Sharing the kinetic energy among the terms of the potential −0.25/√r + 0.25√r + r⁴ in two dimensions

In the continuum in two dimensions, H = −∇² + V(r) (ħ = 1, mass ½), with V(r) = −0.25/√r + 0.25√r + r⁴. Bound the lowest level E for |m| = 1, |m| = 2 and |m| = 4 by splitting H into three one-term problems. Errors, in brackets, are relative to the kinetic energy.

Bounds are rounded outwards (lower ones down, upper ones up), and the scaled levels ε are rounded down. Errors come from the printed numbers.

Give each term a share x of T = −∇². The lowest level of a sum is at least the sum of the lowest levels, which by scaling are 0.25^(4/3) ε/x^(1/3) for −0.25/√r, 0.25^(4/5) x^(1/5) ε for 0.25√r and x^(2/3) ε for r⁴. Each ε is the level for coefficients of unit size. It depends on λ, where the centrifugal term is (λ² − ¼)/r². Validated node counts bound ε from below. The best shares make ⟨T⟩ equal in the pieces' own ground states. Next, λ²/r² can have its own shares y, so that a piece's kinetic part is proportional to x(−d²/dr² − 1/(4r²)) + yλ²/r², and its own λ is λ√(y/x). The best y make the pieces agree on ⟨1/r²⟩ too. Moments are uncertified, as is a piece's slack, which is its energy in the true state minus its lowest level. Errors are measured from the middle of the true level's interval.

For |m| = 1, λ = 1, and the true level has 5.37750 < E < 5.37751, ⟨T⟩ ≈ 3.64 and ⟨1/r²⟩ ≈ 1.69. With ε = −0.34284, 2.08626 and 5.39422, equal shares give −0.078 + 0.552 + 2.593, or E ≥ 3.06 (64%), and ⟨T⟩ ≈ 0.0779, 0.331 and 5.19. Shares 0.0186, 0.0167 and 0.9647 give −0.2038 + 0.3036 + 5.2665, or E ≥ 5.366 (0.32%), with ⟨T⟩ ≈ 3.65, 3.64 and 3.64, and ⟨1/r²⟩ ≈ 2.25, 2.01 and 1.68. With both kinds of share:
term | x | y | own λ | ε | level | ⟨1/r²⟩ | share of slack
−0.25/√r | 0.0085 | 0.0294 | 1.8598 | −0.258172 | −0.19923 | 1.69 | 60%
0.25√r | 0.011 | 0.0232 | 1.4523 | 2.28131 | 0.30536 | 1.69 | 38%
r⁴ | 0.9805 | 0.9474 | 0.98298 | 5.33787 | 5.26825 | 1.69 | 2%
This sums to E ≥ 5.3743 (0.088%), so y removes 72% of the error. The radial function r exp(−½(r/b)²) has ⟨H⟩ ≈ 2/b² − 0.229766/√b + 0.283251√b + 6b⁴. At b = 0.737 that is 3.6821 − 0.2676 + 0.2432 + 1.7702, so E ≤ 5.428 (1.4%). The radial function r exp(−½(r/b)^2.4) has ⟨H⟩ ≈ 2.750866/b² − 0.245254/√b + 0.264041√b + 3.0774555b⁴. At b = 0.869 that is 3.64275 − 0.26309 + 0.24614 + 1.75497, so E ≤ 5.3808 (0.091%).

For |m| = 2, λ = 2, and the true level has 8.96162 < E < 8.96163, ⟨T⟩ ≈ 5.99 and ⟨1/r²⟩ ≈ 0.944. With ε = −0.248875, 2.48857 and 8.92808, equal shares give −0.057 + 0.659 + 4.292, or E ≥ 4.89 (68%), and ⟨T⟩ ≈ 0.0565, 0.395 and 8.58. Shares 0.0101, 0.0111 and 0.9788 give −0.18133 + 0.33371 + 8.80145, or E ≥ 8.9538 (0.13%), with ⟨T⟩ ≈ 5.98, 6.01 and 5.99, and ⟨1/r²⟩ ≈ 1.14, 1.07 and 0.941. With both kinds of share:
term | x | y | own λ | ε | level | ⟨1/r²⟩
−0.25/√r | 0.0037 | 0.0135 | 3.8203 | −0.17504 | −0.178234 | 0.947
0.25√r | 0.0065 | 0.014 | 2.9352 | 2.79258 | 0.336465 | 0.945
r⁴ | 0.9898 | 0.9725 | 1.9824 | 8.86253 | 8.802162 | 0.944
This sums to E ≥ 8.9603 (0.022%), so y removes 83% of the error. The radial function r² exp(−½(r/b)^2.4) has ⟨H⟩ ≈ 4.34619/b² − 0.218325/√b + 0.292438√b + 5.58627b⁴. At b = 0.851 that is 6.00136 − 0.23667 + 0.26977 + 2.92981, so E ≤ 8.9643 (0.045%).

For |m| = 4, λ = 4, and the true level has 17.166523 < E < 17.166525, ⟨T⟩ ≈ 11.4 and ⟨1/r²⟩ ≈ 0.550. With ε = −0.170467, 3.08742 and 17.0776, equal shares give −0.04 + 0.82 + 8.21, or E ≥ 8.9 (73%), and ⟨T⟩ ≈ 0.0387, 0.491 and 16.4. Shares 0.00468, 0.00651 and 0.98881 give −0.16050 + 0.37210 + 16.94996, or E ≥ 17.1615 (0.044%), with ⟨T⟩ ≈ 11.4, 11.4 and 11.4, and ⟨1/r²⟩ ≈ 0.619, 0.596 and 0.549. With both kinds of share:
term | x | y | own λ | ε | level | ⟨1/r²⟩
−0.25/√r | 0.0015 | 0.00556 | 7.7011 | −0.11512 | −0.158382 | 0.550
0.25√r | 0.0033 | 0.00751 | 6.0342 | 3.55645 | 0.374172 | 0.550
r⁴ | 0.9952 | 0.98693 | 3.9833 | 17.0047 | 16.950241 | 0.550
This sums to E ≥ 17.16603 (0.0043%), so y removes 90% of the error. The radial function r⁴ exp(−½(r/b)^2.4) has ⟨H⟩ ≈ 7.781485/b² − 0.191739/√b + 0.329824√b + 12.19089b⁴. At b = 0.825 that is 11.43285 − 0.21110 + 0.29958 + 5.64743, so E ≤ 17.1688 (0.020%).